³⁰P in the d5/2–s1/2–d3/2 shell model with pairing and quadrupole forces, spin 4

³⁰P is modelled as seven protons and seven neutrons outside an inert ¹⁶O core, in the finite basis of the orbits 0d5/2, 1s1/2 and 0d3/2 at ε = 0, 0.9 and 5.1 MeV. They interact only through isovector pairing of time-reversed states, with G = 0.8 MeV (so that a J = 0 pair in one orbit gains (j + ½)G), and the force −0.4 MeV·(r₁r₂/b²)² P₂(cos θ₁₂) between distinct nucleons, for oscillator orbitals of length b. Bound E, the lowest of the 11,296 levels with spin I = 4.

Bounds are rounded outwards (lower ones down, upper ones up). Gaps come from the printed numbers, and each set of other percentages is rounded to sum to 100%, counting any unlisted rest.

Diagonal elements of the interaction V, in MeV:
d5/2–d5/2, J = 0…5: −3.52, −0.74, −0.11, 0.46, 0.56, −0.40
d5/2–s1/2, J = 2, 3: 0.16, −0.80 (T = 0) and −0.16, 0.80 (T = 1)
d5/2–d3/2, J = 1…4: −0.87, 0.30, 0.43, −0.40 (T = 0) and −0.70, −0.08, 0.80, −0.16 (T = 1)
s1/2–s1/2, J = 0, 1: −0.80, 0
s1/2–d3/2, J = 1, 2: −0.80, −0.16 (T = 0) and 0.80, 0.16 (T = 1)
d3/2–d3/2, J = 0…3: −2.58, −0.20, 0.59, −0.20
Between J = 0 pairs in d5/2, s1/2, d3/2, V ≈ [−3.52, −2.77, −2.30; −2.77, −0.80, −2.26; −2.30, −2.26, −2.58].

Average over all determinants of protons (d5/2)⁶ (s1/2)¹, neutrons (d5/2)⁶ (s1/2)¹. Pair counts times means of the unrounded V, isospin 0 then 1, are 21·(−0.160) + 45·0.064 for d5/2–d5/2, 6·(−0.400) + 18·0.400 for d5/2–s1/2 and 0.75·0 + 0.25·(−0.800) for s1/2–s1/2. With Σε = 1.8, this centroid, taken without regard to spin, is 5.92.

H is the sum over 91 pairs of V + (ε₁ + ε₂)/13, whose lowest eigenvalues, with their (J, T), are at least −7.097 (0, 1), −2.382 (1, 0), −1.752 (3, 0) and −1.620 (2, 1). So E ≥ 91·(−7.097) ≥ −645.83. By Yang's bound one pair state holds at most 14·12/(2·24) = 7/2 pairs, so filling the multiplets gives E ≥ (21/2)·(−7.097) + (21/2)·(−2.382) + (49/2)·(−1.752) + (91/2)·(−1.620) ≥ −216.17.

Minimizing ⟨H⟩ over two-body density matrices that obey necessary conditions gives a lower bound. Coupled to good angular momentum, the matrix has 63 entries, with ⟨I²⟩ = 20 (which fixes the spin only on average). D, Q and G require ⟨O†O⟩ ≥ 0 for O = aa, a†a† and a†a, and T1 and T2 require ⟨O†O + OO†⟩ ≥ 0 for a†a†a† and a†a†a, in blocks labelled by the rank and isospin of O. Where a row's optimum clearly violates a block not yet imposed, one is named.
conditions | blocks, largest size | E ≥ | gap | violated eigenvalue | time
D | 10, 5 | −404.67 | 5868% | G(1, 0): −11 | 30 ms
DQ | 20, 5 | −180.00 | 2602% | G(1, 0): −4.0 | 50 ms
DG | 22, 8 | −31.57 | 445% | Q(2, 0): −0.17 | 80 ms
DQG | 32, 8 | −22.54 | 314% | T1(1/2, 1/2): −0.24 | 0.1 s
+T1 | 45, 22 | −16.62 | 228% | T2(5/2, 1/2): −0.13 | 0.2 s
+T2 | 60, 66 | −9.88 | 130% | – | 1 s
From above, diagonalization (38,210 states, 9.8 s) gives −0.96. So −9.88 ≤ E ≤ −0.96 MeV, with the lower bound from the +T2 row, whose own certificate isn't printed. Gaps to that upper bound are shares of 6.88 MeV, the trial state's gain below the centroid.

In the trial state, the DQG certificate's squares make up its gap of 21.58 MeV (G 58%, Q 42%). Of its 12 G blocks, these matter most. Listed, from unrounded values, are the lowest eigenvalue at the DQ optimum, the MeV lost if the block is dropped, its squares' value in the trial state, and the main transitions in its leading square.
block | eigenvalue | loss | value | transitions
(1, 0) | −4.00 | 10 | 2.43 | 46% d3/2→d5/2, 23% d3/2→d3/2, 17% d5/2→d3/2
(0, 1) | −1.83 | 9.9 | 0.32 | 43% d5/2→d5/2, 29% s1/2→s1/2, 28% d3/2→d3/2
(1, 1) | −1.83 | 4.3 | 2.59 | 52% d3/2→d5/2, 19% d5/2→d5/2, 16% s1/2→s1/2
(2, 0) | −3.47 | 2.7 | 2.54 | 20% d3/2→s1/2, 19% s1/2→d5/2, 18% d3/2→d5/2
(3, 0) | −3.02 | 2.3 | 2.27 | 49% s1/2→d5/2, 38% d5/2→s1/2, 6% d5/2→d5/2
(4, 0) | −1.55 | 0.21 | 0.78 | 75% d3/2→d5/2, 24% d5/2→d3/2
(5, 0) | −0.69 | 0.18 | 0.95 | 100% d5/2→d5/2
(2, 1) | −0.87 | 0.13 | 0.50 | 36% d3/2→s1/2, 30% s1/2→d5/2, 24% d3/2→d5/2

The orbits' occupations (uncertified), and the number of pairs in the fullest J = 0 isotriplet:
optimum | d5/2 | s1/2 | d3/2 | pairs
DQ | 7.02 | 2.00 | 4.98 | 29.76
DQG | 7.92 | 2.26 | 3.82 | 4.46
+T1 | 8.48 | 2.54 | 2.99 | 4.38
+T2 | 8.91 | 2.61 | 2.48 | 3.47
diagonalization | 8.75 | 2.51 | 2.74 | 2.57

With ⟨H⟩ ≤ −0.96 added, the last rung proves that the lowest state has, on average, 5.98 to 11.24 nucleons in d5/2, 0.18 to 4.00 in s1/2 and 0.30 to 5.58 in d3/2. So d5/2 holds at least 0.76 fewer than the 12 of simple filling.